Entropy of a four-state model with anisotropic exclusions on the square lattice

Each site of the infinite square lattice is in one of the states a, b, c, d. Neighbours along x may not form the pairs aa, bb, cc, cd or dd, and neighbours along y may not form the pairs aa, ac, bb, cc or cd, in either order. All allowed configurations have weight 1. Bound κ = lim Z^(1/N), where Z sums these weights on a rectangle of N sites with free boundaries. The entropy per site is ln κ.

Bounds are rounded outwards (lower ones down, upper ones up), and the gaps between them come from the printed numbers.

Let λₙ and μₙ be the growth factors of Z per row on an open strip and on a cylinder, with rows of n sites along x. Building Z column by column instead uses a matrix S that is symmetric, because the weights are mirror symmetric. Rayleigh's principle for S, with half of a strip as trial vector, gives κ^(n−m) ≥ λₙ/λₘ for odd m < n, and tr Sⁿ gives κⁿ ≤ μₙ for even n (Calkin–Wilf).

Each growth factor is the top eigenvalue of a transfer matrix T. Rows equivalent under spatial symmetry form one class. Entry (i, j) sums the weights of all rows of class j that can follow one of class i. Rows that are forbidden, or that nothing can follow, are left out.

Strip of 1, on a, b, c, d: T = [0 1 0 1; 1 0 1 1; 0 1 0 0; 1 1 0 1] has the characteristic factor x⁴ − x³ − 4x² + 1, so λ₁ ≈ 2.5231.
Strip of 2, on ab, ac, ad, bc, bd: T = [1 0 1 1 1; 0 0 0 0 1; 1 0 1 0 2; 1 0 0 1 1; 1 1 2 1 1] maps (41, 13, 47, 30, 55) to (173, 55, 198, 126, 233), so 126/30 ≤ λ₂ ≤ 233/55. Numerically, λ₂ ≈ 4.2221. Closing it changes nothing, so μ₂ = λ₂.
Strip of 3, on aba, abc, abd, aca, acb, ada, adb, bab, bac, bad, bcb, bdb, cac, cad, cbc, cbd, dad, dbd: T = [0 0 0 0 0 0 0 1 0 2 1 1 0 0 0 0 1 0; 0 0 0 0 0 0 0 1 0 1 1 1 0 0 0 0 0 0; 0 0 0 0 1 0 1 1 0 2 1 1 0 0 0 0 1 0; 0 0 0 0 0 0 0 0 0 0 0 0 0 0 0 0 0 1; 0 0 1 0 0 0 0 0 0 0 0 0 0 0 0 1 0 1; 0 0 0 0 0 0 0 1 0 2 0 1 0 0 0 0 1 1; 0 0 1 0 0 0 1 0 1 1 0 0 0 1 0 1 1 1; 1 2 2 0 0 1 0 0 0 0 0 0 0 0 1 2 0 1; 0 0 0 0 0 0 1 0 0 0 0 0 0 0 0 0 0 0; 1 1 2 0 0 1 1 0 0 0 0 0 0 0 0 1 0 1; 1 2 2 0 0 0 0 0 0 0 0 0 0 0 1 2 0 1; 1 2 2 0 0 1 0 0 0 0 0 0 1 2 1 2 1 1; 0 0 0 0 0 0 0 0 0 0 0 1 0 0 0 0 0 0; 0 0 0 0 0 0 1 0 0 0 0 1 0 0 0 0 0 0; 0 0 0 0 0 0 0 1 0 0 1 1 0 0 0 0 0 0; 0 0 0 0 1 0 1 1 0 1 1 1 0 0 0 0 0 0; 1 0 2 0 0 1 2 0 0 0 0 1 0 0 0 0 0 1; 0 0 0 1 2 1 2 1 0 2 1 1 0 0 0 0 1 0] maps (15, 10, 18, 3, 7, 15, 15, 19, 2, 17, 17, 23, 3, 5, 8, 13, 19, 23) to (112, 76, 134, 23, 54, 118, 112, 143, 15, 127, 128, 175, 23, 38, 59, 98, 142, 174), so 59/8 ≤ λ₃ ≤ 118/15. Numerically, λ₃ ≈ 7.5338.
Cylinder of 3, on abc, abd: T = [0 1; 1 3], so μ₃ = (3 + √13)/2 ≈ 3.3028.
Cylinder of 4, on abab, abac, abad, abcb, abdb, acac, acad, acbc, acbd, adad, adbd, bcbc, bcbd, bdbd: T = [1 0 2 2 2 0 0 0 0 1 0 1 2 1; 0 0 0 0 0 0 0 0 0 0 1 0 0 0; 1 0 2 1 2 0 0 0 0 1 1 0 1 1; 1 0 1 2 2 0 0 0 0 0 0 1 2 1; 1 0 2 2 2 0 0 1 2 1 1 1 2 1; 0 0 0 0 0 0 0 0 0 0 0 0 0 1; 0 0 0 0 0 0 0 0 0 0 1 0 0 1; 0 0 0 0 1 0 0 0 0 0 0 0 1 1; 0 0 0 0 1 0 0 0 1 0 1 0 1 1; 1 0 2 0 2 0 0 0 0 1 2 0 0 2; 0 1 1 0 1 0 1 0 2 1 3 0 1 1; 1 0 0 2 2 0 0 0 0 0 0 1 2 1; 1 0 1 2 2 0 0 1 2 0 1 1 2 1; 1 0 2 2 2 1 2 2 4 2 2 1 2 1] maps (82, 5, 69, 70, 95, 10, 15, 25, 33, 71, 59, 65, 83, 117) to (969, 59, 810, 829, 1119, 117, 176, 295, 387, 833, 698, 760, 979, 1380), so 760/65 ≤ μ₄ ≤ 829/70. Numerically, μ₄ ≈ 11.784.

Each eigenvalue lies between a Rayleigh quotient and the largest ratio (Tv)ᵢ/vᵢ of a positive vector (Collatz–Wielandt), and what follows uses those enclosures unrounded, or the exact values. The table takes the best m, and gives the least gap so far in ln κ over the entropy, Δ ≈ 0.60 per site. The time at n = 5 includes finding μ₅.
n | m | κ ≥ | κ ≤ | gap/Δ | time
2 | 1 | 1.6733 | 2.0548 | 34% | <0.01 s
3 | 1 | 1.7279 | – | 29% | <0.01 s
4 | 3 | 1.7847 | 1.8528 | 6.2% | <0.01 s
5 | 3 | 1.7937 | – | 5.4% | 0.01 s
6 | 5 | 1.8101 | 1.8318 | 2.0% | 0.06 s
7 | 5 | 1.8133 | – | 1.7% | 0.07 s
8 | 7 | 1.8204 | 1.8285 | 0.74% | 2 s
9 | 7 | 1.8217 | – | 0.62% | 2 s

Parity matters here: μ₃^(1/3) = 1.489 is below κ. The trial vector may also weight the states a, b, c, d along each side of the strip: (5, 15, 4, 4) lifts √(λ₃/λ₁) from 1.7279 to 1.7812, and (1, 50, 2, 0) lifts √(λ₅/λ₃) from 1.7937 to 1.8256. Strips and cylinders with rows along y give 1.808 ≤ κ ≤ 1.833 up to n = 6.

Altogether 1.8256 ≤ κ ≤ 1.8285, so 0.6019 ≤ ln κ ≤ 0.6035. With activities exp(∓0.2) for state a, μ₈ gives κ ≤ 1.7598 and κ ≤ 1.9136. By convexity, with κ ≥ 1.8256, its share ρ of the sites obeys 0.183 ≤ ρ ≤ 0.236.